Exactly solvable pieces for the spin-1/2 Heisenberg model on the simplex-decorated square lattice, J = (1, 3/4, 1/2)

Spins 1/2 sit on the infinite square lattice with every site replaced by a fully connected group of sites, one for each of its bonds. Its 2D cell has four sites (A1 to A4), and A2(0,−1) is A2 shifted by (0,−1) cells. Each cell's eight bonds form three symmetry classes:
class 1, J₁ = 1: A1–A3, A1–A4, A2–A3, A2–A4 (making squares)
class 2, J₂ = 3/4: A1–A2, A3–A4 (making dimers)
class 3, J₃ = 1/2: A1–A2(0,−1), A3–A4(1,0) (making dimers)
H = Σ J Sᵢ·Sⱼ counts each bond once, with ħ = 1. Bound the ground-state energy per site, e.

Decimal bounds are rounded outwards (lower ones down, upper ones up). Gaps and percentages come from the printed numbers.

Let cₖ be the mean of ⟨S·S⟩ over class k. The classes have 1, 1/2 and 1/2 bonds per site, so e = c₁ + (3/8)c₂ + (1/4)c₃. An operator inequality on a small piece, averaged over its symmetry copies, constrains c₁, c₂ and c₃ in any state. Minimizing e under such constraints gives a lower bound. A piece's sites are numbered as listed, and a sum of spins shares its letter with its quantum number.

Single bonds allow −3/4 ≤ c₁, c₂, c₃ ≤ 1/4, so e ≥ −39/32, with the optimum c = (−3/4, −3/4, −3/4).

Stars.
(a) On the three-arm star {A1, A2, A3, A4}, K = S₂+S₃+S₄ and T = S₁+K give S₁·K = (1/2)T(T+1) − (1/2)K(K+1) − 3/8, with minimum −5/4 at (K, T) = (3/2, 1) (next −3/4 at (1/2, 0), then 1/4 at (1/2, 1)). Its bonds 1–3, 1–4 (class 1) and 1–2 (class 2) give 2c₁ + c₂ ≥ −5/4, which the last optimum's −9/4 violates.
(b) The three-arm star {A1, A3, A4, A2(0,−1)} has the levels of (a). Its bonds 1–2, 1–3 (class 1) and 1–4 (class 3) give 2c₁ + c₃ ≥ −5/4, which the last optimum's −9/4 violates.
(c) On the four-arm star {A1, A2, A3, A4, A2(0,−1)}, K = S₂+S₃+S₄+S₅ and T = S₁+K give S₁·K = (1/2)T(T+1) − (1/2)K(K+1) − 3/8, with minimum −3/2 at (K, T) = (2, 3/2) (next −1 at (1, 1/2), then 0 at (0, 1/2)). Its bonds 1–3, 1–4 (class 1), 1–2 (class 2) and 1–5 (class 3) give 2c₁ + c₂ + c₃ ≥ −3/2, which the last optimum's −3 violates.
By (a), (b) and (c), e = (1/4)(2c₁ + c₂) + (1/8)(2c₁ + c₃) + (1/8)(2c₁ + c₂ + c₃) ≥ −5/16 − 5/32 − 3/16 = −21/32, now at c = (−1/2, −1/4, −1/4).

Simplices.
(d) On the triangle {A1, A2, A4}, T = S₁+S₂+S₃ gives S₁·S₂ + S₁·S₃ + S₂·S₃ = (1/2)T(T+1) − 9/8, with minimum −3/4 at T = 1/2 (next 3/4 at 3/2). Its bonds 1–3, 2–3 (class 1) and 1–2 (class 2) give 2c₁ + c₂ ≥ −3/4, which the last optimum's −5/4 violates.
By (b), (c) and (d), e = (1/8)(2c₁ + c₃) + (1/8)(2c₁ + c₂ + c₃) + (1/4)(2c₁ + c₂) ≥ −5/32 − 3/16 − 3/16 = −17/32, now at c = (−1/4, −1/4, −3/4).

Complete multipartite pieces gain nothing, as c = (−1/4, −1/4, −3/4) still satisfies both inequalities kept for these pieces: 4c₁ ≥ −2, from equal weights on the square {A1, A2, A3, A4} (opposite corners first); and 2c₁ + 2c₂ ≥ −2, from equal weights on the square {A1, A3, A2, A4} (opposite corners first).

Pieces with weighted inner bonds.
(e) On the tailed triangle {A1, A2(0,−1), A3, A4}, K = S₃+S₄, L = S₂+K and T = S₁+L give 2S₁·L + S₃·S₄ = T(T+1) − L(L+1) + (1/2)K(K+1) − 3/2, with minimum −9/4 at (K, L, T) = (0, 1/2, 0) and (1, 3/2, 1) (next −5/4 at (1, 1/2, 0)). Its bonds 1–3, 1–4 (class 1), 3–4 (class 2) and 1–2 (class 3), counted with their weights, give 4c₁ + c₂ + 2c₃ ≥ −9/4, which the last optimum's −11/4 violates.
By (d) and (e), e = (1/4)(2c₁ + c₂) + (1/8)(4c₁ + c₂ + 2c₃) ≥ −3/16 − 9/32 = −15/32, now at c = (−1/2, 1/4, −1/4).

Trial states give upper bounds.
Put A3 and A4 down and A1 and A2 up, reversing with each step along the first or second axis. Then 4 of 4, 0 of 2 and 2 of 2 bonds are antiparallel, so c = (−1/4, 1/4, −1/4) and e ≤ −7/32 = −0.21875.
Or isolate the tetrahedron {A1, A2, A3, A4}, repeated in every cell. Rotation-averaged ground states make all other bonds vanish. On {A1, A2, A3, A4}, K = S₁+S₂, L = S₃+S₄ and T = K+L give K·L + (3/4)S₃·S₄ + (3/4)S₁·S₂ = (1/2)T(T+1) − (1/8)L(L+1) − (1/8)K(K+1) − 9/8, with minimum −13/8 at (K, L, T) = (1, 1, 0). So e ≤ (−13/8)/4 = −13/32 = −0.40625.

Each row keeps the pieces above it, except in the last column. Gaps run from the exact fractions above to the −13/32 of the product of pieces, relative to its magnitude.
pieces added | inequalities kept for these pieces (the strongest for each left side) | e ≥ | gap | e ≥ from these and single bonds
single bonds | 6 | −1.2188 | 200% | −1.2188
stars | 8 | −0.6563 | 62% | −0.6563
simplices | 1 | −0.5313 | 31% | −0.5938
complete multipartite pieces | 2 | −0.5313 | 31% | −0.8750
pieces with weighted inner bonds | 22 | −0.4688 | 15% | −0.4688
The last column also rests on:
  4c₁ + 2c₂ ≥ −3/2, from weights 2 (3–4) and 1 (1–3, 1–4, 2–3, 2–4) on the braced square {A1, A2, A3, A4}
  for simplices, e = (1/8)(−c₂) + (1/4)c₃ + (1/2)(2c₁ + c₂) ≥ −1/32 − 3/16 − 3/8 = −19/32
  for complete multipartite pieces, e = (1/4)c₃ + (5/32)(4c₁) + (3/16)(2c₁ + 2c₂) ≥ −3/16 − 5/16 − 3/8 = −7/8
  for pieces with weighted inner bonds, e = (1/8)(4c₁ + 2c₂) + (1/8)(4c₁ + c₂ + 2c₃) ≥ −3/16 − 9/32 = −15/32
Of the inequalities kept in all rows together, 25 aren't printed above, as no bound in the table needs them.

So −0.4688 ≤ e ≤ −0.4062. The product of pieces, with c = (−1/2, 1/4, 0), leaves slack 0 in (d) and 1/2 in (e). Multiplied by 1/4 and 1/8, that is 0% and 100% of the gap of 1/16. With e ≤ −13/32, single bonds and the lettered inequalities force −0.500 ≤ c₁ ≤ 0.063; c₃ ≤ 0.000.

Varying J₂ alone also uses:
  8c₁ + 4c₂ + 3c₃ ≥ −15/4, from weights 3 (1–2, 1–3, 1–4, 1–5) and 1 (3–4, 3–5, 4–5) on the 5-site piece {A1, A2(0,−1), A2, A3, A4}
The bound is then a broken line:
J₂ | optimal c | e ≥
0 to 1 | (−1/2, 1/4, −1/4) | −9/16 + (1/8)J₂
1 to 2 | (0, −3/4, −1/4) | −1/16 − (3/8)J₂